Bazley against Temple for masses 1.2, 1 and 20 and charges −3/2, −1 and 10

In the 3D continuum (ħ = 1), three particles with masses 1.2, 1 and 20 and charges −3/2, −1 and 10 have
H = 5p₁²/12 + p₂²/2 + p₃²/40 + 3/(2r₁₂) − 15/r₁₃ − 10/r₂₃.
E is the bottom of the spectrum at zero total momentum.

Final and intermediate bounds are rounded outwards (lower ones down, upper ones up), with the masses around a fixed centre rounded up. Gaps come from the printed bounds.

1. Bazley's projection. Since p₃² = (p₁ + p₂)² = p₁²/2 − p₂² + 2((1/2)p₁ + p₂)², the kinetic energy is at least that of masses 1.17 and 1.06 around a fixed centre. Without 3/(2r₁₂) the ground state is exp(−17.55r₁₃ − 10.6r₂₃), at −1053/8 − 53 = −1477/8, and the next level is 159/4 higher. That alone gives E ≥ −184.63. The bare ground state has ⟨r₁₂⟩ = 3/35.1 + 3/21.2 − (3·17.55² + 7·17.55·10.6 + 3·10.6²)/(2·28.15³) ≤ 0.1696, so by Cauchy–Schwarz 3/(2r₁₂) is at least (3/2)/0.1696 times its projector. That lifts this one state and leaves the next level where it is.
E ≥ −1477/8 + min((3/2)/0.1696, 159/4) = −74531/424 ≥ −175.79. It also shows that H's second level is at least −144.88.

2. Unscreened exponents. For ψ = exp(−17r₁₃ − 9.52r₂₃),
Hψ/ψ = −13141697/75000 + 1/(60r₁₃) − 0.004/r₂₃ + 3/(2r₁₂) − 8.092·cos θ, with θ the angle at 3.
1/r₁₃ has mean and standard deviation 17, and 1/r₂₃ has 9.52; cos θ has mean 0 and variance 1/3. These are independent. Particle 2's cloud has the potential 1/r − (9.52 + 1/r)e^(−19.04r), and ⟨1/r₁₂²⟩ = ∫k dk/((1 + k²/1156)(1 + k²/362.5216))².
⟨1/r₁₂⟩ = 17·9.52·(17² + 3·17·9.52 + 9.52²)/26.52³ ≈ 7.50684
⟨1/r₁₂²⟩ = 2·161.84²·379.6304/198.3696² − 8·161.84⁴·ln(17/9.52)/198.3696³ ≈ 97.7116, so Var(1/r₁₂) ≈ 41.359
⟨1/(r₁₂r₁₃)⟩ = 17²·9.52·36.04/26.52² ≈ 140.985, so their covariance is about 13.369
⟨1/(r₁₂r₂₃)⟩ = 9.52²·17·43.52/26.52² ≈ 95.3377, so their covariance is about 23.873
⟨cos θ/r₁₂⟩ = 161.84²/26.52³ ≈ 1.4043
H's mean is −13141697/75000 + (1/60)·17 − 0.004·9.52 + (3/2)·7.50684, between −163.72 and −163.71, so E ≤ −163.71. Its variance, about ((1/60)·17)² + (0.004·9.52)² + 8.092²/3 + (9/4)·41.359 + 0.05·13.369 − 0.012·23.873 − 24.276·1.4043, is at most 81.26.
Temple's inequality, mean − variance/(second level − mean), gives E ≥ −163.72 − 81.26/(163.71 − 144.88) ≥ −168.04.

3. Screened exponents. For ψ = exp(−16.8r₁₃ − 8.7r₂₃),
Hψ/ψ = −164.39325 − 0.16/r₁₃ − 0.865/r₂₃ + 3/(2r₁₂) − 7.308·cos θ.
1/r₁₃ has mean and standard deviation 16.8, and 1/r₂₃ has 8.7.
⟨1/r₁₂⟩ = 16.8·8.7·(16.8² + 3·16.8·8.7 + 8.7²)/25.5³ ≈ 7.02012
⟨1/r₁₂²⟩ = 2·146.16²·357.93/206.55² − 8·146.16⁴·ln(16.8/8.7)/206.55³ ≈ 85.8140, so Var(1/r₁₂) ≈ 36.532
⟨1/(r₁₂r₁₃)⟩ = 16.8²·8.7·34.2/25.5² ≈ 129.147, so their covariance is about 11.209
⟨1/(r₁₂r₂₃)⟩ = 8.7²·16.8·42.3/25.5² ≈ 82.7195, so their covariance is about 21.644
⟨cos θ/r₁₂⟩ = 146.16²/25.5³ ≈ 1.2884
H's mean is −164.39325 − 0.16·16.8 − 0.865·8.7 + (3/2)·7.02012, between −164.08 and −164.07, so E ≤ −164.07. Its variance, about (0.16·16.8)² + (0.865·8.7)² + 7.308²/3 + (9/4)·36.532 − 0.48·11.209 − 2.595·21.644 − 21.924·1.2884, is at most 74.07.
Temple's inequality gives E ≥ −164.08 − 74.07/(164.07 − 144.88) ≥ −167.94.

4. Retuned exponents, aimed at Temple's bound. For ψ = exp(−16.9r₁₃ − 9.1r₂₃),
Hψ/ψ = −508859/3000 − 43/(600r₁₃) − 0.445/r₂₃ + 3/(2r₁₂) − 7.6895·cos θ.
1/r₁₃ has mean and standard deviation 16.9, and 1/r₂₃ has 9.1.
⟨1/r₁₂⟩ = 16.9·9.1·(16.9² + 3·16.9·9.1 + 9.1²)/26³ ≈ 7.260663
⟨1/r₁₂²⟩ = 2·153.79²·368.42/202.8² − 8·153.79⁴·ln(16.9/9.1)/202.8³ ≈ 91.59761, so Var(1/r₁₂) ≈ 38.8804
⟨1/(r₁₂r₁₃)⟩ = 16.9²·9.1·35.1/26² ≈ 134.9507, so their covariance is about 12.2455
⟨1/(r₁₂r₂₃)⟩ = 9.1²·16.9·42.9/26² ≈ 88.81373, so their covariance is about 22.7417
⟨cos θ/r₁₂⟩ = 153.79²/26³ ≈ 1.34566
H's mean is −508859/3000 − (43/600)·16.9 − 0.445·9.1 + (3/2)·7.260663, between −163.99 and −163.98, so E ≤ −163.98. Its variance, about ((43/600)·16.9)² + (0.445·9.1)² + 7.6895²/3 + (9/4)·38.8804 − 0.215·12.2455 − 1.335·22.7417 − 23.0685·1.34566, is at most 61.03.
Temple's inequality gives E ≥ −163.99 − 61.03/(163.98 − 144.88) ≥ −167.19.

Result: −167.19 ≤ E ≤ −164.07. Relative to the trial state's total binding, 164.07, the gaps are 12.5% (no repulsion), 7.1% (Bazley), 2.4% (Temple, unscreened exponents), 2.4% (Temple, screened exponents) and 1.9% (Temple, retuned exponents). A large basis gives −164.15 (uncertified), 3.04 above the lower bound and 0.08 below the upper. By Eckart's inequality, the ground state's weight in exp(−16.8r₁₃ − 8.7r₂₃) is at least (164.07 − 144.88)/(167.19 − 144.88) ≥ 0.86.

Second case. Three particles with masses 1.2, 1 and 20 and charges −1, −1 and 20 have
H = 5p₁²/12 + p₂²/2 + p₃²/40 + 1/r₁₂ − 20/r₁₃ − 20/r₂₃.

1. Bazley's projection. Since p₃² = (p₁ + p₂)² = p₁²/5 − p₂²/4 + (5/4)(0.8p₁ + p₂)², the kinetic energy is at least that of masses 1.19 and 1.02 around a fixed centre. Without 1/r₁₂ the ground state is exp(−23.8r₁₃ − 20.4r₂₃), at −238 − 204 = −442, and the next level is 153 higher. That alone gives E ≥ −442. The bare ground state has ⟨r₁₂⟩ = 3/47.6 + 3/40.8 − (3·23.8² + 7·23.8·20.4 + 3·20.4²)/(2·44.2³) ≤ 0.09981, so by Cauchy–Schwarz 1/r₁₂ is at least 1/0.09981 times its projector.
E ≥ −442 + min(1/0.09981, 153) ≥ −431.99. It also shows that H's second level is at least −289.

2. Unscreened exponents. For ψ = exp(−22.6r₁₃ − 19r₂₃),
Hψ/ψ = −311333/750 − 11/(300r₁₃) − 0.05/r₂₃ + 1/r₁₂ − 21.47·cos θ, with θ the angle at 3.
1/r₁₃ has mean and standard deviation 22.6, and 1/r₂₃ has 19; cos θ has mean 0 and variance 1/3. These are independent. Particle 2's cloud has the potential 1/r − (19 + 1/r)e^(−38r), and ⟨1/r₁₂²⟩ = ∫k dk/((1 + k²/2043.04)(1 + k²/1444))².
⟨1/r₁₂⟩ = 22.6·19·(22.6² + 3·22.6·19 + 19²)/41.6³ ≈ 12.8833
⟨1/r₁₂²⟩ = 2·429.4²·871.76/149.76² − 8·429.4⁴·ln(22.6/19)/149.76³ ≈ 283.697, so Var(1/r₁₂) ≈ 117.72
⟨1/(r₁₂r₁₃)⟩ = 22.6²·19·60.6/41.6² ≈ 339.826, so their covariance is about 48.663
⟨1/(r₁₂r₂₃)⟩ = 19²·22.6·64.2/41.6² ≈ 302.666, so their covariance is about 57.883
⟨cos θ/r₁₂⟩ = 429.4²/41.6³ ≈ 2.5612
H's mean is −311333/750 − (11/300)·22.6 − 0.05·19 + 12.8833, between −404.01 and −404.00, so E ≤ −404.00. Its variance, about ((11/300)·22.6)² + (0.05·19)² + 21.47²/3 + 117.72 − (11/150)·48.663 − 0.1·57.883 − 42.94·2.5612, is at most 153.7.
Temple's inequality, mean − variance/(second level − mean), gives E ≥ −404.01 − 153.7/(404.00 − 289) ≥ −405.35.

3. Screened exponents. For ψ = exp(−22.4r₁₃ − 18.7r₂₃),
Hψ/ψ = −38899/96 − 16/(75r₁₃) − 0.365/r₂₃ + 1/r₁₂ − 20.944·cos θ.
1/r₁₃ has mean and standard deviation 22.4, and 1/r₂₃ has 18.7.
⟨1/r₁₂⟩ = 22.4·18.7·(22.4² + 3·22.4·18.7 + 18.7²)/41.1³ ≈ 12.71901
⟨1/r₁₂²⟩ = 2·418.88²·851.45/152.07² − 8·418.88⁴·ln(22.4/18.7)/152.07³ ≈ 276.5407, so Var(1/r₁₂) ≈ 114.77
⟨1/(r₁₂r₁₃)⟩ = 22.4²·18.7·59.8/41.1² ≈ 332.1660, so their covariance is about 47.260
⟨1/(r₁₂r₂₃)⟩ = 18.7²·22.4·63.5/41.1² ≈ 294.4566, so their covariance is about 56.611
⟨cos θ/r₁₂⟩ = 418.88²/41.1³ ≈ 2.5273
H's mean is −38899/96 − (16/75)·22.4 − 0.365·18.7 + 12.71901, between −404.09 and −404.08, so E ≤ −404.08. Its variance, about ((16/75)·22.4)² + (0.365·18.7)² + 20.944²/3 + 114.77 − (32/75)·47.260 − 0.73·56.611 − 41.888·2.5273, is at most 163.1.
Temple's inequality gives E ≥ −404.09 − 163.1/(404.08 − 289) ≥ −405.51.

Result: −405.35 ≤ E ≤ −404.08. Relative to the trial state's total binding, 404.08, the gaps are 9.4% (no repulsion), 6.9% (Bazley), 0.31% (Temple, unscreened exponents) and 0.35% (Temple, screened exponents). A large basis gives −404.23 (uncertified). By Eckart's inequality, the ground state's weight in exp(−22.4r₁₃ − 18.7r₂₃) is at least (404.08 − 289)/(405.35 − 289) ≥ 0.989.